Proving the ground-state spin of a seven-site cluster with 17 bonds as a site energy varies

The seven sites have one orbital each, and the 17 bonds are 1–2–3–4–5–6, 1–5, 1–6, 1–7, 2–4, 2–6, 2–7, 3–5, 3–6, 3–7, 4–6, 4–7 and 5–7. The Hamiltonian is H = −t Σ hᵢⱼ + U Σ nᵢ↑nᵢ↓, where hᵢⱼ = Σσ (c†ᵢσ cⱼσ + h.c.) hops along a bond. Here t = −1 and U = 12, so energies are in units of |t|.

Let H(λ) be this Hamiltonian with the energy of sites 2, 5 and 6 raised by λ. E(S) is the finite model's lowest energy with six electrons and total spin S. Which spin is lowest at each point of 1 ≤ λ ≤ 3?

Lower bounds are rounded down, intervals where the spin is proved are rounded inwards, and those that contain a crossing outwards. Percentages come from the printed intervals.

Values on a grid prove nothing in between, but each E is a minimum of functions linear in λ, and so is concave. It therefore lies above the chord through any two lower bounds, between their points, and below the straight line ⟨H(λ)⟩ of any one trial state, whose slope is that state's occupation of the shifted sites. The lower bounds below come from verified Cholesky factorizations (the numbers of multiplets are 588 for S = 1 and 140 for S = 2; 0.7 s in all), and the lines from the lowest state at each point, rounded upwards.

λ | E(1) ≥ | line above E(1) | E(2) ≥ | line above E(2) | other spins ≥
1 | −2.3233 | −4.7498 + 2.4266λ | −2.4482 | −4.9667 + 2.5186λ | −2.3629
1.76 | −0.5625 | −4.5211 + 2.2493λ | −0.5640 | −4.8451 + 2.4326λ | −0.5035
1.8 | −0.4727 | −4.5128 + 2.2446λ | −0.4668 | −4.8301 + 2.4241λ | −0.4069
2 | −0.0260 | −4.4716 + 2.2229λ | −0.0019 | −4.6322 + 2.3152λ | 0.0742
3 | 2.1520 | −4.2636 + 2.1386λ | 2.2699 | −4.4231 + 2.2311λ | 2.4141

The lines above E(1) from λ = 2 and 3 meet at λ ≈ 2.46738, at a height of 1.0131. The nearest rival chord, under E(2), is at 1.0599 there and clears both ends too, so S = 1 on that whole interval. Between λ = 1.76 and 1.8, the chord under E(1) minus the line −4.8451 + 2.4326λ above E(2) goes from 0.001224 to −0.00628, which gives S = 2 from 1.76 up to 1.766. Between λ = 1.8 and 1.76, the chord under E(2) minus the line −4.5128 + 2.2446λ above E(1) goes from 0.00572 to −0.001696, which gives S = 1 from 1.8 down to 1.7692. The points were chosen one at a time, each near the middle of a long stretch that was still open. Using every interval's chords and the lines from its two ends, they decide this much:

point added | proved | share of the range left open
1 and 3 | S = 2 on (1, 1.44); S = 1 on (2.47, 3) | 52%
2 | S = 2 on (1, 1.56); S = 1 on (1.9, 3) | 17%
1.8 | S = 2 on (1, 1.746); S = 1 on (1.776, 3) | 1.5%
1.76 | S = 2 on (1, 1.7666); S = 1 on (1.7692, 3) | 0.13%

The quintet and the triplet cross somewhere in 1.7666 ≤ λ ≤ 1.7692. At λ = 1.76 their lines' slopes are 2.4326 and 2.2493, so raising λ favours the triplet.